Electron capture from hydrogen (n = 1) into O⁷⁺ (n = 6)

An electron in ℝ³ has H = −½Δ − 8/r_A − 1/r_B in atomic units, with A and B fixed R apart. In ξ = (r_A+r_B)/R and η = (r_B−r_A)/R, the level 6hσ of OH⁸⁺ has axial angular momentum m = 0, no node in ξ and 5 nodes in η, and 7iσ has one more in η (the names are those of the united atom). How close do their energies E come for 13 ≤ R ≤ 20?

Bounds are rounded outwards (lower ones down, upper ones up). Percentages and the tables' bounds on the gap come from the printed numbers.

A's n = 6 parabolic state with n₁ = 0, n₂ = 5 has E ≈ −8/9 − 1/R − 45/(8R²) − 1035/(32R³), and B's n = 1 state with n₂ = 0 has E ≈ −1/2 − 8/R. To order 1/R these uncertified curves meet at 7/(7/18) = 18.0, and with all their terms at 16.8. Their combinations have 5 + 0 = 5 or 6 nodes in η.

With E = −2p²/R², 2r_Ar_B(H−E) is the sum of X = −∂(ξ²−1)∂ + p²(ξ²−1) − 9Rξ on ξ > 1 and Y = −∂(1−η²)∂ + p²(1−η²) − 7Rη on |η| < 1. Both levels use X's lowest eigenvalue α, with Y's sixth or seventh β. Those never coincide, so 6hσ and 7iσ can't cross. As α + β grows with p and vanishes at a level, the level is above a trial energy exactly when α + β > 0 there. On Laguerre and Legendre series, X and Y are diagonal plus a sum of squares. Dropping the squares beyond a cut gives exact floors under α and β, and zeroing the coefficients beyond it gives ceilings.
At R = 16.75 and p = 11.72, 6hσ has α ≤ −133.52 and β ≤ 133.41, so α + β ≤ −0.11, and 7iσ has α ≥ −133.522 and β ≥ 133.542, so α + β ≥ 0.02. In Y, 137.4(1−η²) − 117.3η crests at η = −0.43 with the value 162.4, 29.0 above 6hσ's β ≈ 133.4, so the electron has to tunnel from B to A.

At 16.75, cuts at N Laguerre and L Legendre terms give:
N | L | 6hσ | 7iσ | apart by at least | time
2 | 14 | [−1.83, −0.97] | [−1.41, −0.89] | overlap | 8 ms
2 | 16 | [−1.041, −0.979] | [−0.999, −0.955] | overlap | 9 ms
2 | 18 | [−1.000, −0.979] | [−0.998, −0.976] | overlap | 10 ms
3 | 20 | [−0.98124, −0.98063] | [−0.97910, −0.97868] | 0.00153 | 10 ms
3 | 23 | [−0.98078, −0.98071] | [−0.97883, −0.97875] | 0.00188 | 20 ms
4 | 23 | [−0.98072, −0.98071] | [−0.97876, −0.97875] | 0.00195 | 20 ms

From 13 to 20 the two trade places. The last column has each one's probability (uncertified) of being on B's side of the crest in Y's potential.
R | 6hσ | 7iσ | gap ≤ | on B
13 | [−1.123, −1.122] | [−1.027, −1.026] | 0.097 | 0.97, 0.04
16.5 | [−0.9873, −0.9872] | [−0.9818, −0.9817] | 0.0056 | 0.95, 0.05
16.65 | [−0.9831, −0.9830] | [−0.9803, −0.9802] | 0.0029 | 0.82, 0.18
16.75 | [−0.980717, −0.980716] | [−0.978758, −0.978757] | 0.00196 | 0.43, 0.57
16.8 | [−0.9800, −0.9799] | [−0.9777, −0.9776] | 0.0024 | 0.21, 0.79
17 | [−0.9780, −0.9779] | [−0.9724, −0.9723] | 0.0057 | 0.02, 0.98
20 | [−0.959, −0.958] | [−0.901, −0.900] | 0.059 | <0.01, >0.99

A table says nothing between its rows, but the product RE falls as R grows, by the virial theorem. So on a stretch [x, y] the gap is at least (y × 7iσ's floor at y − x × 6hσ's ceiling at x)/y. For instance,
on [19, 20], (19×0.964 − 20×0.901)/20 ≥ 0.0148;
on [18.28, 19], (18.28×0.968 − 19×0.923)/19 ≥ 0.00831;
on [17.79, 18.28], (17.79×0.971 − 18.28×0.94)/18.28 ≥ 0.00497;
on [16.761, 16.781], (16.761×0.9805 − 16.781×0.9782)/16.781 ≥ 0.00113;
on [16.743, 16.761], (16.743×0.98084 − 16.761×0.97854)/16.761 ≥ 0.00124;
on [16.724, 16.743], (16.724×0.98122 − 16.743×0.9789)/16.743 ≥ 0.00120;
on [13.2, 14.39], (13.2×1.112 − 14.39×1.006)/14.39 ≥ 0.0140;
on [13, 13.2], (13×1.122 − 13.2×1.024)/13.2 ≥ 0.0810.
28 stretches prove a gap of at least 0.00100, 53 stretches (0.8 s) prove 0.00180, and 98 stretches (1.5 s) prove 0.00192. So the least gap is in [0.00192, 0.00196], which fixes it to 2.1%; its top end is 0.39% of hydrogen's n = 1 binding energy.

The slopes of the two series differ by 7/R² − 11.3/R³ − 97.0/R⁴ = 0.0212 at R = 16.8. With that, Landau–Zener theory (no bound) gives even odds of capture in one passage at the radial speed π(0.00196)²/(2 ln 2 × 0.0212) = 0.00041.